Diamagnetism and the Landau bound combined

(a) A particle in the plane has H = Π² + V, where Π = p − A and ħ = 2m = 1. The field curl A is B = 4r² + 1, and V = r⁶/2. Enclose its lowest energy E₀ over all angular momenta.
(b) As in (a), with B = 4r² + 2.
(c) As in (a), with B = 4r² + 8.

Bounds are rounded outwards (lower ones down, upper ones up). Gaps and percentages come from the rounded numbers as printed.

(a) As [Π₁, Π₂] = iB, Π² − B is a square. By the diamagnetic inequality also Π² ≥ div W − W² for any radial field W, with div W = W′ + W/r. Mixing them in shares θ and 1 − θ gives H ≥ U = V + θB + (1 − θ)(div W − W²).

θ = 1 has U = r⁶/2 + 4r² + 1, and so E₀ ≥ 1.

θ = 0 with W = r³/2 + r has
  U = r⁶/2 + (−r⁶/4 − r⁴ + r² + 2) = r⁶/4 − r⁴ + r² + 2
  U − 2 = r⁶/4 − r⁴ + r² = (1/4)r²(r² − 2)² ≥ 0
so E₀ ≥ 2.

θ = 1/2 with W = r³/5 + 11r/5 has
  U = r⁶/2 + (1/2)(4r² + 1) + (1/2)(−r⁶/25 − 22r⁴/25 − 101r²/25 + 22/5) = 12r⁶/25 − 11r⁴/25 − r²/50 + 27/10
  U − 21/8 = 12r⁶/25 − 11r⁴/25 − r²/50 + 3/40 = (r² − 2/3)²(12r²/25 + 1/6) + (1/30)(r² − 1/6)² ≥ 0
so E₀ ≥ 21/8 = 2.625.

Upper bound. Take A azimuthal, of size r³ + r/2. Radial states see the potential 3r⁶/2 + r⁴ + r²/4. Take ψ = (1 + 5r²/3)φ with φ = e^(−2r²), so that ψ′/φ = −20r³/3 − 2r/3. Averaging over the normalized φ², ⟨rⁿ⁺²⟩/⟨rⁿ⟩ = (n + 2)/8, so ⟨r²⟩ = 1/4, ⟨r⁴⟩ = 1/8, ⟨r⁶⟩ = 3/32, ⟨r⁸⟩ = 3/32 and ⟨r¹⁰⟩ = 15/128. Then
  norm = ⟨25r⁴/9 + 10r²/3 + 1⟩ = 25/72 + 5/6 + 1 = 157/72
  kinetic = ⟨400r⁶/9 + 80r⁴/9 + 4r²/9⟩ = 25/6 + 10/9 + 1/9 = 97/18
  potential = ⟨25r¹⁰/6 + 70r⁸/9 + 199r⁶/36 + 11r⁴/6 + r²/4⟩ = 125/256 + 35/48 + 199/384 + 11/48 + 1/16 = 519/256
and E₀ ≤ (97/18 + 519/256)/(157/72) = 17087/5024 < 3.402.

So 2.625 ≤ E₀ ≤ 3.402, a gap of 24% of ⟨Π²⟩ (3.19). Numerically (uncertified) E₀ ≈ 3.3739. On the same scale the lower bounds 1.000, 2.000 and 2.625 miss it by 74%, 43% and 23%, and the upper by 0.88%.

(b) θ = 1 has U = r⁶/2 + 4r² + 2, and so E₀ ≥ 2.

θ = 0 with W = r³/2 + r has
  U = r⁶/2 + (−r⁶/4 − r⁴ + r² + 2) = r⁶/4 − r⁴ + r² + 2
  U − 2 = r⁶/4 − r⁴ + r² = (1/4)r²(r² − 2)² ≥ 0
so E₀ ≥ 2.

θ = 2/3 with W = 3r has
  U = r⁶/2 + (2/3)(4r² + 2) + (1/3)(6 − 9r²) = r⁶/2 − r²/3 + 10/3
  U − 29/9 = r⁶/2 − r²/3 + 1/9 = (r² − 1/2)²(r²/2 + 7/16) + (1/16)(r² − 1/6)² ≥ 0
so E₀ ≥ 29/9 > 3.222.

Upper bound. Take A azimuthal, of size r³ + r. Radial states see the potential 3r⁶/2 + 2r⁴ + r². Take ψ = (1 + r²)φ with φ = e^(−2r²), so that ψ′/φ = −4r³ − 2r. Averaging over the normalized φ², ⟨rⁿ⁺²⟩/⟨rⁿ⟩ = (n + 2)/8, so ⟨r²⟩ = 1/4, ⟨r⁴⟩ = 1/8, ⟨r⁶⟩ = 3/32, ⟨r⁸⟩ = 3/32 and ⟨r¹⁰⟩ = 15/128. Then
  norm = ⟨r⁴ + 2r² + 1⟩ = 1/8 + 1/2 + 1 = 13/8
  kinetic = ⟨16r⁶ + 16r⁴ + 4r²⟩ = 3/2 + 2 + 1 = 9/2
  potential = ⟨3r¹⁰/2 + 5r⁸ + 13r⁶/2 + 4r⁴ + r²⟩ = 45/256 + 15/32 + 39/64 + 1/2 + 1/4 = 513/256
and E₀ ≤ (9/2 + 513/256)/(13/8) = 1665/416 < 4.003.

So 3.222 ≤ E₀ ≤ 4.003, a gap of 20% of ⟨Π²⟩ (3.85). Numerically (uncertified) E₀ ≈ 3.9809. On the same scale the lower bounds 2.000, 2.000 and 3.222 miss it by 51%, 51% and 20%, and the upper by 0.57%.

(c) θ = 1 has U = r⁶/2 + 4r² + 8, and so E₀ ≥ 8.

θ = 0 with W = r has
  U = r⁶/2 + (2 − r²) = r⁶/2 − r² + 2
  U − 5/4 = r⁶/2 − r² + 3/4 = (r² − 1)²(r²/2 + 3/4) + r⁴/4 ≥ 0
so E₀ ≥ 5/4 = 1.25.

θ = 9/10 with W = r³/2 + 6r has
  U = r⁶/2 + (9/10)(4r² + 8) + (1/10)(−r⁶/4 − 6r⁴ − 34r² + 12) = 19r⁶/40 − 3r⁴/5 + r²/5 + 42/5
  U − 42/5 = 19r⁶/40 − 3r⁴/5 + r²/5 = (9/20)r²(r² − 2/3)² + r⁶/40 ≥ 0
so E₀ ≥ 42/5 = 8.4.

Upper bound. Take A azimuthal, of size r³ + 4r. Radial states see the potential 3r⁶/2 + 8r⁴ + 16r². The state ψ = e^(−ar²/2) has ⟨rⁿ⁺²⟩/⟨rⁿ⟩ = (n + 2)/(2a), and kinetic energy a. So ⟨H⟩ = a + 9/a³ + 16/a² + 16/a, which has a minimum near a = 4.87, and a = 5 gives E₀ ≤ 5 + 9/125 + 16/25 + 16/5 = 1114/125 = 8.912.

So 8.400 ≤ E₀ ≤ 8.912, a gap of 5.8% of ⟨Π²⟩ (8.87). Numerically (uncertified) E₀ ≈ 8.8905. On the same scale the lower bounds 8.000, 1.250 and 8.400 miss it by 10%, 86% and 5.5%, and the upper by 0.24%.